Building the Kantorovich potential of four dipoles on 9 sites of a square lattice

A finite lattice model has four dipoles, at most one per site. The sites are A (1,0), B (2,0), C (0,1), D (1,1), E (3,1), F (4,1), G (0,2), H (1,2), J (2,2):

    A B
  C D   E F
  G H J

The dipolar pair energy 200/r³ is rounded to w = 200, 71, 25, 18, 9, 7, 6, 3, 3 at squared distances r² = 1, 2, 4, 5, 8, 9, 10, 16, 17. The mean occupations are ρ = A 0.2, B 0.3, C 0.2, D 0.4, E 0.7, F 0.3, G 0.5, H 0.8, J 0.6. A plan is a mixture of configurations (lists of occupied sites) with these means, and V is the least mean repulsion of any plan. No quantum state with these occupations has less.

The pair energies are
    B  C   D  E   F   G   H   J
A 200 71 200 18   6  18  25  18
B     18  71 71  18   9  18  25
C        200  7   3 200  71  18
D            25   7  71 200  71
E               200   6  18  71
F                     3   6  18
G                       200  25
H                           200

Given any potential u on the sites, call a configuration's repulsion minus its sum of u its net energy. If c is the lowest of the 126 net energies, averaging gives V ≥ c + Σ u_i ρ_i. Start from u = 0. The lowest configuration is AFGJ, so V ≥ c = 6 + 18 + 18 + 3 + 18 + 25 = 88.

If every lowest configuration has at most k dipoles in a set S, but ρ(S) > k, raising u on S by δ gains δ(ρ(S) − k), until a fuller configuration ties. Each step scans many sets for an S with a large gain. It lists the configurations that are lowest, then one that ties with them soonest and its present net energy.
1. S = DEHJ has ρ = 2.5 but gets 1 from AFGJ. AEGJ has 2 there, at 156, so δ = 68. Now u = (0, 0, 0, 68, 68, 0, 0, 68, 68), c = 20, V ≥ 190.
2. S = DH has ρ = 1.2 but gets none from AEGJ, AFGJ. DFGJ has 1 there, at 195 − 68 − 68 = 59, so δ = 39. Now u = (0, 0, 0, 107, 68, 0, 0, 107, 68), c = 20, V ≥ 236.8.
3. S = HJ has ρ = 1.4 but gets 1 from AEGJ, AFGJ, DFGJ. AFHJ has 2 there, at 273 − 107 − 68 = 98, so δ = 78. Now u = (0, 0, 0, 107, 68, 0, 0, 185, 146), c = −58, V ≥ 268.
4. S = GH has ρ = 1.3 but gets 1 from AEGJ, AFGJ, AFHJ, DFGJ. AEGH has 2 there, at 285 − 68 − 185 = 32, so δ = 90. Now u = (0, 0, 0, 107, 68, 0, 90, 275, 146), c = −148, V ≥ 295.
5. S = DH has ρ = 1.2 but gets at most 1 from AEGH, AEGJ, AFGJ, AFHJ, DFGJ. BDFH has 2 there, at 320 − 107 − 275 = −62, so δ = 86. Now u = (0, 0, 0, 193, 68, 0, 90, 361, 146), c = −234, V ≥ 312.2.
6. S = CGHJ has ρ = 2.1 but gets at most 2 from AEGH, AFHJ, BDFH, DFGJ. CFHJ has 3 there, at 316 − 361 − 146 = −191, so δ = 43. Now u = (0, 0, 43, 193, 68, 0, 133, 404, 189), c = −320, V ≥ 316.5.
7. S = DH has ρ = 1.2 but gets 1 from AEGH, AFHJ, CFHJ, DFGJ. DFHJ has 2 there, at 502 − 193 − 404 − 189 = −284, so δ = 36. Now u = (0, 0, 43, 229, 68, 0, 133, 440, 189), c = −356, V ≥ 323.7.
8. S = BDE has ρ = 1.4 but gets at most 1 from AEGH, AFHJ, CFHJ, DFGJ, DFHJ. DEGH has 2 there, at 520 − 229 − 68 − 133 − 440 = −350, so δ = 6. Now u = (0, 6, 43, 235, 74, 0, 133, 440, 189), c = −362, V ≥ 326.1.
9. S = BGHJ has ρ = 2.2 but gets 2 from AEGH, DEGH, DEGJ, DFGJ, DFHJ. BFHJ has 3 there, at 285 − 6 − 440 − 189 = −350, so δ = 12. Now u = (0, 18, 43, 235, 74, 0, 145, 452, 201), c = −386, V ≥ 328.5.
10. S = C has ρ = 0.2 but gets none from AEGH, BFHJ, DEGH, DEGJ, DFGJ, DFHJ. CEHJ has 1 there, at 385 − 43 − 74 − 452 − 201 = −385, so δ = 1. Now u = (0, 18, 44, 235, 74, 0, 145, 452, 201), c = −386, V ≥ 328.7.
11. S = ABCD has ρ = 1.1 but gets 1 from AEGH, BFHJ, CEHJ, DEGH, DEGJ, DFGJ, DFHJ. BCEH has 2 there, at 203 − 18 − 44 − 74 − 452 = −385, so δ = 1. Now u = (1, 19, 45, 236, 74, 0, 145, 452, 201), c = −387, V ≥ 328.8.

The lowest configurations can now be mixed into ρ, and such a plan attains the bound:
probability | configuration | repulsion | sum of u
0.2 | AEGH | 18 + 18 + 25 + 6 + 18 + 200 = 285 | 672
0.2 | BFHJ | 18 + 18 + 25 + 6 + 18 + 200 = 285 | 672
0.2 | CEHJ | 7 + 71 + 18 + 18 + 71 + 200 = 385 | 772
0.2 | DEGJ | 25 + 71 + 71 + 6 + 71 + 25 = 269 | 656
0.1 | BDFH | 71 + 18 + 18 + 7 + 200 + 6 = 320 | 707
0.1 | DEGH | 25 + 71 + 200 + 6 + 18 + 200 = 520 | 907
Hence V = 0.2·285 + 0.2·285 + 0.2·385 + 0.2·269 + 0.1·320 + 0.1·520 = 328.8, which is 175.57 below the mean field, Σ_{i<j} w_ij ρ_i ρ_j = 504.37. Relative to that 175.57, the gap was 137% initially, 35% after step 3, 7.0% after step 6, 0.17% after step 9 and 0.057% after step 10.